Temple–Kato bounds from the top down for a quadratic-plus-sextic potential in four dimensions

(a) A particle in four dimensions has H = −∇² + V with V = r⁶/5 + 2r² (ħ²/2m = 1). E₀ < E₁ < … are its levels with angular momentum ℓ = 2. Starting from a crude lower bound on E₂, enclose E₁ and then E₀.
(b) As in (a), with ℓ = 3.

Bounds are rounded outwards (lower ones down, upper ones up), and energy variances are rounded up. Gaps and percentages come from the rounded numbers as printed.

(a) Writing ψ = r²Yf(r), with Y a spherical harmonic, makes f a radial function in 8 dimensions, with ∇²f = f″ + 7f′/r and weight r⁷.

The harmonic potential V₀ = 9r² has levels eₙ = 3(4n + 8). Since
  V − V₀ + 16 = r⁶/5 − 7r² + 16 = (r² − 10/3)²(r²/5 + 23/24) + (3/8)(r² − 34/9)² ≥ 0
min–max gives E₂ ≥ 48 − 16 = 32.

Write η for a state's mean energy and σ² for its variance. For χ = (r² − 3/2)φ with φ = e^(−3r²/2), (H − 27)χ = (r⁸/5 − 3r⁶/10 − 7r⁴ + 39r²/2 − 23/2)φ. Averaging over the normalized φ², ⟨rⁿ⁺²⟩/⟨rⁿ⟩ = (n + 8)/6, so ⟨r²⟩ = 4/3, ⟨r⁴⟩ = 20/9, ⟨r⁶⟩ = 40/9, ⟨r⁸⟩ = 280/27, ⟨r¹⁰⟩ = 2240/81, ⟨r¹²⟩ = 2240/27, ⟨r¹⁴⟩ = 22400/81 and ⟨r¹⁶⟩ = 246400/243. Then
  ‖χ‖² = ⟨r⁴ − 3r² + 9/4⟩ = 20/9 − 4 + 9/4 = 17/36
  (χ, (H − 27)χ) = ⟨r¹⁰/5 − 3r⁸/5 − 131r⁶/20 + 30r⁴ − 163r²/4 + 69/4⟩ = 448/81 − 56/9 − 262/9 + 200/3 − 163/3 + 69/4 = −71/324
  ‖(H − 27)χ‖² = ⟨r¹⁶/25 − 3r¹⁴/25 − 271r¹²/100 + 12r¹⁰ + 327r⁸/10 − 2661r⁶/10 + 2165r⁴/4 − 897r²/2 + 529/4⟩ = 9856/243 − 896/27 − 30352/135 + 8960/27 + 3052/9 − 3548/3 + 10825/9 − 598 + 529/4 = 38243/4860
so η₁ = 27 + (−71/324)/(17/36) = 4060/153 and σ₁² = (38243/4860)/(17/36) − (71/153)² < 16.5. As (H − E₁)(H − 32) ≥ 0, E₁ ≥ 4060/153 − 16.5/(32 − 4060/153) > 23.516.

Now E₁ ≥ 47/2 serves in Temple's inequality for the lowest level. For f = (1 + r²)φ with φ = e^(−3r²/2), (H − 15)f = (r⁸/5 + r⁶/5 − 7r⁴ + 14r² − 7)φ. With the same moments,
  ‖f‖² = ⟨r⁴ + 2r² + 1⟩ = 20/9 + 8/3 + 1 = 53/9
  (f, (H − 15)f) = ⟨r¹⁰/5 + 2r⁸/5 − 34r⁶/5 + 7r⁴ + 7r² − 7⟩ = 448/81 + 112/27 − 272/9 + 140/9 + 28/3 − 7 = −215/81
  ‖(H − 15)f‖² = ⟨r¹⁶/25 + 2r¹⁴/25 − 69r¹²/25 + 14r¹⁰/5 + 259r⁸/5 − 994r⁶/5 + 294r⁴ − 196r² + 49⟩ = 9856/243 + 1792/81 − 10304/45 + 6272/81 + 14504/27 − 7952/9 + 1960/3 − 784/3 + 49 = 7007/1215
so η = 15 + (−215/81)/(53/9) = 6940/477 and σ² = (7007/1215)/(53/9) − (215/477)² < 0.777. Thus E₀ ≥ 6940/477 − 0.777/(47/2 − 6940/477) > 14.462.

Since E₀ ≤ 6940/477, also (H − 6940/477)(H − E₁) ≥ 0, and χ gives Kato's E₁ ≤ 4060/153 + 16.5/(4060/153 − 6940/477) < 27.913.

So 14.462 ≤ E₀ ≤ 14.550, a gap of 0.61% of the height above the bottom of the well. Numerically (uncertified) E₀ ≈ 14.5255. On the same scale the lower bound misses it by 0.44%, and the upper by 0.17%. The interval 23.516 ≤ E₁ ≤ 27.913, around the numerical 25.5191, is 40% of the numerical spacing.

(b) Writing ψ = r³Yf(r), with Y a spherical harmonic, makes f a radial function in 10 dimensions, with ∇²f = f″ + 9f′/r and weight r⁹.

The harmonic potential V₀ = 9r² has levels eₙ = 3(4n + 10). Since
  V − V₀ + 16 = r⁶/5 − 7r² + 16 = (r² − 10/3)²(r²/5 + 23/24) + (3/8)(r² − 34/9)² ≥ 0
min–max gives E₂ ≥ 54 − 16 = 38.

For χ = (r² − 2)φ with φ = e^(−3r²/2), (H − 31)χ = (r⁸/5 − 2r⁶/5 − 7r⁴ + 25r² − 18)φ. Averaging over the normalized φ², ⟨rⁿ⁺²⟩/⟨rⁿ⟩ = (n + 10)/6, so ⟨r²⟩ = 5/3, ⟨r⁴⟩ = 10/3, ⟨r⁶⟩ = 70/9, ⟨r⁸⟩ = 560/27, ⟨r¹⁰⟩ = 560/9, ⟨r¹²⟩ = 5600/27, ⟨r¹⁴⟩ = 61600/81 and ⟨r¹⁶⟩ = 246400/81. Then
  ‖χ‖² = ⟨r⁴ − 4r² + 4⟩ = 10/3 − 20/3 + 4 = 2/3
  (χ, (H − 31)χ) = ⟨r¹⁰/5 − 4r⁸/5 − 31r⁶/5 + 39r⁴ − 68r² + 36⟩ = 112/9 − 448/27 − 434/9 + 130 − 340/3 + 36 = 8/27
  ‖(H − 31)χ‖² = ⟨r¹⁶/25 − 4r¹⁴/25 − 66r¹²/25 + 78r¹⁰/5 + 109r⁸/5 − 1678r⁶/5 + 877r⁴ − 900r² + 324⟩ = 9856/81 − 9856/81 − 4928/9 + 2912/3 + 12208/27 − 23492/9 + 8770/3 − 1500 + 324 = 334/27
so η₁ = 31 + (8/27)/(2/3) = 283/9 and σ₁² = (334/27)/(2/3) − (4/9)² = 1487/81. As (H − E₁)(H − 38) ≥ 0, E₁ ≥ 283/9 − (1487/81)/(38 − 283/9) = 1690/59 > 28.644.

Now E₁ ≥ 57/2 serves in Temple's inequality for the lowest level. For f = (1 + r²/2)φ with φ = e^(−3r²/2), (H − 19)f = (r⁸/10 + r⁶/5 − 7r⁴/2 + 9r²/2 + 1)φ. With the same moments,
  ‖f‖² = ⟨r⁴/4 + r² + 1⟩ = 5/6 + 5/3 + 1 = 7/2
  (f, (H − 19)f) = ⟨r¹⁰/20 + r⁸/5 − 31r⁶/20 − 5r⁴/4 + 5r² + 1⟩ = 28/9 + 112/27 − 217/18 − 25/6 + 25/3 + 1 = 10/27
  ‖(H − 19)f‖² = ⟨r¹⁶/100 + r¹⁴/25 − 33r¹²/50 − r¹⁰/2 + 57r⁸/4 − 311r⁶/10 + 53r⁴/4 + 9r² + 1⟩ = 2464/81 + 2464/81 − 1232/9 − 280/9 + 2660/9 − 2177/9 + 265/6 + 15 + 1 = 1081/162
so η = 19 + (10/27)/(7/2) = 3611/189 and σ² = (1081/162)/(7/2) − (20/189)² < 1.9. Thus E₀ ≥ 3611/189 − 1.9/(57/2 − 3611/189) > 18.903.

Since E₀ ≤ 3611/189, also (H − 3611/189)(H − E₁) ≥ 0, and χ gives Kato's E₁ ≤ 283/9 + (1487/81)/(283/9 − 3611/189) < 32.933.

So 18.903 ≤ E₀ ≤ 19.106, a gap of 1.1% of the height above the bottom of the well. Numerically (uncertified) E₀ ≈ 19.0253. On the same scale the lower bound misses it by 0.64%, and the upper by 0.42%. The interval 28.644 ≤ E₁ ≤ 32.933, around the numerical 31.0019, is 36% of the numerical spacing.